Ground-state bootstrap of a Fermi–Pasta–Ulam–Tsingou chain with fixed ends

On the whole of ℝ⁴, with ħ = 1, H = ½(p_x² + p_y² + p_z² + p_w²) + V and
  V = 0.1[x⁴ + (y − x)⁴ + (z − y)⁴ + (w − z)⁴ + w⁴] − 0.25x².
Bound the ground energy E₀ on both sides.

Bounds, including derived ones, are rounded outwards (lower ones down, upper ones up). Widths and growth factors come from the printed numbers, and keep two significant digits.

Expanded, V = 0.2x⁴ − 0.4x³y + 0.6x²y² − 0.4xy³ + 0.2y⁴ − 0.4y³z + 0.6y²z² − 0.4yz³ + 0.2z⁴ − 0.4z³w + 0.6z²w² − 0.4zw³ + 0.2w⁴ − 0.25x². The ground state is invariant under (x, y, z, w) → (−x, −y, −z, −w). The partial derivatives of V are
  V_x = 0.8x³ − 1.2x²y + 1.2xy² − 0.4y³ − 0.5x
  V_y = −0.4x³ + 1.2x²y − 1.2xy² + 0.8y³ − 1.2y²z + 1.2yz² − 0.4z³
  V_z = −0.4y³ + 1.2y²z − 1.2yz² + 0.8z³ − 1.2z²w + 1.2zw² − 0.4w³
  V_w = −0.4z³ + 1.2z²w − 1.2zw² + 0.8w³
Stationarity, ⟨[H, O]⟩ = 0, gives
  O = xp_x: ⟨p_x²⟩ = 0.8⟨x⁴⟩ − 1.2⟨x³y⟩ + 1.2⟨x²y²⟩ − 0.4⟨xy³⟩ − 0.5⟨x²⟩
  O = yp_y: ⟨p_y²⟩ = −0.4⟨x³y⟩ + 1.2⟨x²y²⟩ − 1.2⟨xy³⟩ + 0.8⟨y⁴⟩ − 1.2⟨y³z⟩ + 1.2⟨y²z²⟩ − 0.4⟨yz³⟩
  O = zp_z: ⟨p_z²⟩ = −0.4⟨y³z⟩ + 1.2⟨y²z²⟩ − 1.2⟨yz³⟩ + 0.8⟨z⁴⟩ − 1.2⟨z³w⟩ + 1.2⟨z²w²⟩ − 0.4⟨zw³⟩
  O = wp_w: ⟨p_w²⟩ = −0.4⟨z³w⟩ + 1.2⟨z²w²⟩ − 1.2⟨zw³⟩ + 0.8⟨w⁴⟩
  O = xp_y − yp_x: −0.4⟨x⁴⟩ + 0.4⟨x³y⟩ − 0.4⟨xy³⟩ − 1.2⟨xy²z⟩ + 1.2⟨xyz²⟩ − 0.4⟨xz³⟩ + 0.4⟨y⁴⟩ + 0.5⟨xy⟩ = 0
  O = xp_z − zp_x: −0.8⟨x³z⟩ + 1.2⟨x²yz⟩ − 0.4⟨xy³⟩ − 1.2⟨xyz²⟩ + 0.8⟨xz³⟩ − 1.2⟨xz²w⟩ + 1.2⟨xzw²⟩ − 0.4⟨xw³⟩ + 0.4⟨y³z⟩ + 0.5⟨xz⟩ = 0
So E₀ = ⟨ε⟩, with ε = 0.6x⁴ − 1.2x³y + 1.8x²y² − 1.2xy³ + 0.6y⁴ − 1.2y³z + 1.8y²z² − 1.2yz³ + 0.6z⁴ − 1.2z³w + 1.8z²w² − 1.2zw³ + 0.6w⁴ − 0.5x².

Every state has ⟨O†O⟩ ≥ 0, and the ground state also has ⟨O†[H, O]⟩ ≥ 0, as O cannot lower its energy. For O = ∂_x + W, with a polynomial W, these are ⟨P⟩ ≥ 0 and ⟨N⟩ ≥ 0, where
  P = xV_x + W² − W_x, N = ½V_xx − 2WV_x + 0.5|∇W|², and likewise in the other variables.

From below:
  O = ∂_x + 0.6x − 0.3y − 0.1z: P₁ = 0.8x⁴ − 1.2x³y + 1.2x²y² − 0.4xy³ − 0.14x² − 0.36xy − 0.12xz + 0.09y² + 0.06yz + 0.01z² − 0.6
  O = ∂_y − 0.3x + 0.8y − 0.3z: P₂ = −0.4x³y + 1.2x²y² − 1.2xy³ + 0.8y⁴ − 1.2y³z + 1.2y²z² − 0.4yz³ + 0.09x² − 0.48xy + 0.18xz + 0.64y² − 0.48yz + 0.09z² − 0.8
  O = ∂_z − 0.1x − 0.3y + 0.8z − 0.3w: P₃ = −0.4y³z + 1.2y²z² − 1.2yz³ + 0.8z⁴ − 1.2z³w + 1.2z²w² − 0.4zw³ + 0.01x² + 0.06xy − 0.16xz + 0.06xw + 0.09y² − 0.48yz + 0.18yw + 0.64z² − 0.48zw + 0.09w² − 0.8
  O = ∂_w − 0.3z + 0.8w: P₄ = −0.4z³w + 1.2z²w² − 1.2zw³ + 0.8w⁴ + 0.09z² − 0.48zw + 0.64w² − 0.8
  ε − 0.5P₁ − 0.5P₂ − 0.5P₃ − 0.5P₄ = 0.2x⁴ − 0.4x³y + 0.6x²y² − 0.4xy³ + 0.2y⁴ − 0.4y³z + 0.6y²z² − 0.4yz³ + 0.2z⁴ − 0.4z³w + 0.6z²w² − 0.4zw³ + 0.2w⁴ − 0.48x² + 0.39xy + 0.05xz − 0.03xw − 0.41y² + 0.45yz − 0.09yw − 0.415z² + 0.48zw − 0.365w² + 1.5
This is 0.82 plus a sum of squares, whose exact Gram matrix has size 11.
Hence E₀ ≥ 0.82.

From above:
  O = ∂_x + 1.9x − 0.2y − 0.1z − 0.1w: N₅ = −3.04x⁴ + 4.88x³y + 0.16x³z + 0.16x³w − 5.04x²y² − 0.24x²yz − 0.24x²yw + 2xy³ + 0.24xy²z + 0.24xy²w − 0.16y⁴ − 0.08y³z − 0.08y³w + 3.1x² − 1.4xy − 0.1xz − 0.1xw + 0.6y² + 1.585
  O = ∂_y − 0.2x + 1.9y: N₆ = −0.16x⁴ + 2x³y − 5.04x²y² + 4.88xy³ − 0.48xy²z + 0.48xyz² − 0.16xz³ − 3.04y⁴ + 4.56y³z − 4.56y²z² + 1.52yz³ + 0.6x² − 1.2xy + 1.2y² − 1.2yz + 0.6z² + 1.825
  O = ∂_z − 0.1x + 1.8z − 0.1w: N₇ = −0.08xy³ + 0.24xy²z − 0.24xyz² + 0.16xz³ − 0.24xz²w + 0.24xzw² − 0.08xw³ + 1.44y³z − 0.08y³w − 4.32y²z² + 0.24y²zw + 4.32yz³ − 0.24yz²w − 2.88z⁴ + 4.48z³w − 4.56z²w² + 1.68zw³ − 0.08w⁴ + 0.6y² − 1.2yz + 1.2z² − 1.2zw + 0.6w² + 1.63
  O = ∂_w − 0.1x − 0.1z + 1.8w: N₈ = −0.08xz³ + 0.24xz²w − 0.24xzw² + 0.16xw³ − 0.08z⁴ + 1.68z³w − 4.56z²w² + 4.48zw³ − 2.88w⁴ + 0.6z² − 1.2zw + 1.2w² + 1.63
  −ε − 0.3N₅ − 0.3N₆ − 0.3N₇ − 0.3N₈ = 0.36x⁴ − 0.864x³y − 0.048x³z − 0.048x³w + 1.224x²y² + 0.072x²yz + 0.072x²yw − 0.84xy³ − 0.072xy²w − 0.072xyz² + 0.024xz³ − 0.024xw³ + 0.36y⁴ − 0.576y³z + 0.048y³w + 0.864y²z² − 0.072y²zw − 0.552yz³ + 0.072yz²w + 0.288z⁴ − 0.648z³w + 0.936z²w² − 0.648zw³ + 0.288w⁴ − 0.61x² + 0.78xy + 0.03xz + 0.03xw − 0.72y² + 0.72yz − 0.72z² + 0.72zw − 0.54w² − 2.001
This is −2.85 plus a sum of squares, whose exact Gram matrix has size 11.
Hence E₀ ≤ 2.85.

Give weight 1 to x, y, z and w and weight 2 to each momentum. Both conditions, for all O up to a total weight, and stationarity, for products of two such O, form a semidefinite program in the moments. Its least and greatest ⟨H⟩ bound E₀, and its duals are checked exactly. The width between the bounds is relative to the zero-point energy, E₀ − min V ≈ 1.70.

constraints | free moments | lower | upper | width | seconds
⟨V⟩ with position moments only | 45 | −0.1539 | none | — | 0.03
weight 2, without ⟨O†[H, O]⟩ ≥ 0 | 39 | 0.96 | none | — | 0.05
weight 2 (19 operators) | 39 | 0.96 | 2.35 | 0.82 | 0.08
weight 3 (55 operators) | 143 | 1.5434 | 1.618 | 0.044 | 2

Trial states give E₀ ≤ 1.79 (Hartree product) and E₀ ≤ 1.5498 (15 oscillator states a variable). The bootstrap's upper bound passes the first at weight 3.

With constraints left out at weight 3, each bound's distance from the opposite end of the best interval, [1.5434, 1.5498], grows by the factor in brackets:

restriction | lower | upper
momenta appear in no product | 1.535 (×2.3) | 2.17 (×8.4)
no O above weight 2 mixes three variables | 1.5426 (×1.1) | 1.618 (×1.0)
⟨O†O⟩ only without momenta | 0.31 (×190) | 2.19 (×8.7)
⟨O†O⟩ only to weight 2 | 0.96 (×92) | 2.35 (×11)
no O of weight 3 acts on z | 1.37 (×28) | 1.93 (×5.2)

The same constraints bound other means. The further columns are uncertified.

mean of | certified at weight 3 | a loose optimum at weight 2, without ⟨O†[H, O]⟩ ≥ 0 | Hartree product state
x² | [0.64, 0.80] | 1.286 | 0.50
y² | [0.60, 0.74] | 1.10 | 0.37
z² | [0.579, 0.671] | 0.98 | 0.37
w² | [0.512, 0.563] | 0.76 | 0.43
xy | [0.26, 0.40] | 0.68 | 0 within 10⁻⁴
zw | [0.195, 0.254] | 0.37 | 0 within 10⁻⁴
yw | [0.107, 0.174] | 0.26 | 0 within 10⁻⁴
x⁴ | [1.23, 1.53] | 1.666 | 0.68
p_x² | [0.470, 0.524] | 0.29 | 0.51

The loose optimum has ⟨x⁴⟩/⟨x²⟩² = 1.01, while the true ratio is in [1.9, 3.8]. O = x + 0.89y + 0.76z + 0.49w − 0.06x³ has zero mean, ⟨O[H, O]⟩ ≤ 1.2092 and ⟨O²⟩ ≥ 2.7508, so E₁ − E₀ ≤ 0.440 (diagonalization gives 0.392). The harmonic approximation min V + ½Σω, with min V ≈ −0.154 and ω ≈ 0.23, 0.42, 0.56, 1.04, gives 0.971, which is provably too low.